From density inequalities to an energy bound: U²⁺

The uranium ion U²⁺ has 90 electrons and a fixed nucleus, with H = Σᵢ(−½∇ᵢ² − 92/rᵢ) + W (continuum, nonrelativistic, atomic units), where W sums 1/rᵢⱼ over 4005 pairs. A state with density ρ has kinetic energy T ≥ K∫ρ^(5/3) with K = 2.235 (Lieb–Thirring, with Frank, Hundertmark, Jex and Nam's constant), and ⟨W⟩ ≥ D(ρ) − C∫ρ^(4/3) with C = 1.68 (Lieb–Oxford), where D is the Hartree energy. Use them to bound U²⁺'s lowest energy E.

Bounds are rounded outwards (lower ones down, upper ones up). Gaps and percentages come from the printed numbers.

The Hartree–Fock determinant [Rn] 5f⁴ ⁵I gives E ≤ −25663. It has T = 25664 against K∫ρ^(5/3) = 19098, and a repulsion 431 below its Hartree energy against the allowance C∫ρ^(4/3) = 945 (ρ spherically averaged). So Lieb–Thirring gives away 6566, or 26% of T, and Lieb–Oxford 514.

Without W, Lieb–Thirring gives E ≥ −1.471 × 92² × 90^(1/3) ≥ −55796, where the exact shells give −92²(2/2 + 8/8 + 18/18 + 32/32 + 30/50) ≥ −38935. To keep W, use D(ρ) ≥ ∫Vρ − D(σ), which drops D(ρ − σ) ≥ 0. Here σ is a sum of Gaussians of charges q and radii a, with the potential V = Σq erf(r/a)/r. Then E ≥ 90μ − D(σ) + ∫min[Kρ^(5/3) − Cρ^(4/3) − (92/r − V + μ)ρ], minimized over ρ at each point. With (q, a) = (2.4, 0.011), (13.8, 0.053), (35.3, 0.18), (36.4, 0.56) and μ = −2.5, E ≥ −38984. That is still 49 below the bare shells.

Instead, apply Lieb–Thirring only to a share ε of T, just to tame the concave term, and keep the rest exact. As f(ρ) = εKρ^(5/3) − Cρ^(4/3) ≥ −C²ρ/(4εK), that costs about εT + 90C²/(4εK) = 25664ε + 28.4/ε, which suggests ε ≈ 0.033. The full bound is best at ε = 0.032, which leaves 90 electrons in h = −0.484∇² − 92/r + V − C²/(0.128K), a shift of about 9.87. Then (q, a) = (1.3, 0.0094), (5.2, 0.038), (16.2, 0.1), (39.1, 0.3), (26.1, 1) gives D(σ) ≤ 10006.37 (the unrounded sum of self-energies near 71.7, 284, 1047, 2033, 272 and cross terms near 195, 237, 191, 38.3, 889, 759, 153, 2260, 475, 1103) and, per electron, the lower bounds 1s² −3790.04, 2s² −659.85, 2p⁶ −637.69, 3s² −172.67, 3p⁶ −161.95, 3d¹⁰ −141.78, 4s² −50.24, 4p⁶ −45.41, 4d¹⁰ −36.44, 4f¹⁴ −24.29, 5s² −19.14, 5p⁶ −17.31, 5d¹⁰ −14.12, 6s² −11.73, 6p⁶ −11.29, 6d⁴ −10.74, so E ≥ −16955.66 − 10006.37 ≥ −26963.

A better line under f is a tangent to its convex envelope g, taken at the local value of σ: f(ρ) ≥ g(σ) + g′(σ)(ρ − σ). For ε = 0.048, g = f above ρ = (C/(2εK))³ = 480, where the determinant has about 23 electrons. Now h = −0.476∇² − 92/r + V + g′(σ), with (q, a) = (0.17, 0.0049), (1.2, 0.011), (5.8, 0.039), (16.4, 0.11), (37, 0.29), (27.7, 0.99). The tables give its terms at a few radii (adding V's parts as rounded), and then its filled levels beside the unscreened ones.

r | σ | V | g′(σ)
0.01 | 93800 | 17 + 96 + 164 + 168 + 144 + 32 = 621 | 267
0.03 | 12100 | 6 + 40 + 140 + 164 + 143 + 32 = 525 | 42.8
0.1 | 1240 | 2 + 12 + 58 + 131 + 138 + 31 = 372 | −3.43
0.3 | 99.4 | 0.6 + 4.0 + 19.3 + 54.7 + 105.6 + 30.6 = 214.8 | −6.58
1 | 1.85 | 0.2 + 1.2 + 5.8 + 16.4 + 37.0 + 23.5 = 84.1 | −6.58
3 | under 0.001 | 0.06 + 0.40 + 1.93 + 5.47 + 12.33 + 9.23 = 29.42 | −6.58

subshell | electrons | −92²/(1.904n²) | determinant's orbital energy | level ≥
1s | 2 | −4445 | −3717 | −3638.17
2s | 2 | −1111 | −651 | −641.90
2p | 6 | −1111 | −629 | −622.53
3s | 2 | −494 | −167 | −166.94
3p | 6 | −494 | −156 | −157.43
3d | 10 | −494 | −136 | −139.70
4s | 2 | −278 | −43.7 | −46.88
4p | 6 | −278 | −38.7 | −42.37
4d | 10 | −278 | −29.5 | −33.87
4f | 14 | −278 | −16.6 | −21.74
5s | 2 | −178 | −10.3 | −15.90
5p | 6 | −178 | −8.24 | −14.12
5d | 10 | −178 | −4.67 | −10.97
6s | 2 | −123 | −1.98 | −8.29
6p | 6 | −123 | −1.35 | −7.87
5f | 4 | −178 | −0.958 | −7.38

With D(σ) ≤ 10051.06 (the unrounded sum of self-energies near 2.35, 52.2, 344, 975, 1883, 309 and cross terms near 19.1, 28.3, 28.6, 24.5, 5.37, 194, 201, 173, 37.9, 920, 828, 183, 2208, 515, 1121) and ∫[σg′(σ) − g(σ)] ≤ 367.66, E ≥ −16281.36 − 10051.06 − 367.66 ≥ −26701. Other shares, with σ refitted, give:

ε | constant shift: E ≥ | tangent: E ≥ | gain
0.01 | −28336 | −28330 | 6
0.02 | −27175 | −27115 | 60
0.1 | −28328 | −26926 | 1402
0.2 | −31691 | −27630 | 4061

Evaluating each step in the determinant splits the gap (uncertified):

step | constant, ε = 0.032 | tangent, ε = 0.048
Lieb–Oxford | 514 | 514
Lieb–Thirring on εT | 210 | 315
replacing f by a line | 554 | 192
D(ρ − σ) | 4 | 4
the rest (orbital relaxation, mesh and rounding) | 18 | 13

The pointwise, constant and tangent bounds miss the determinant by 52%, 5.1% and 4.0% of its energy. In the last, Lieb–Oxford causes 50% of the gap. The bound −26701 closes 92% of the bare shells' gap. Onsager's smearing, which needs no share of T, gives the best bound, E ≥ −26083. The pointwise, constant and tangent bounds took 0.4, 2 and 9 seconds, but the constant one started from the σ of Onsager's bound, which took 7.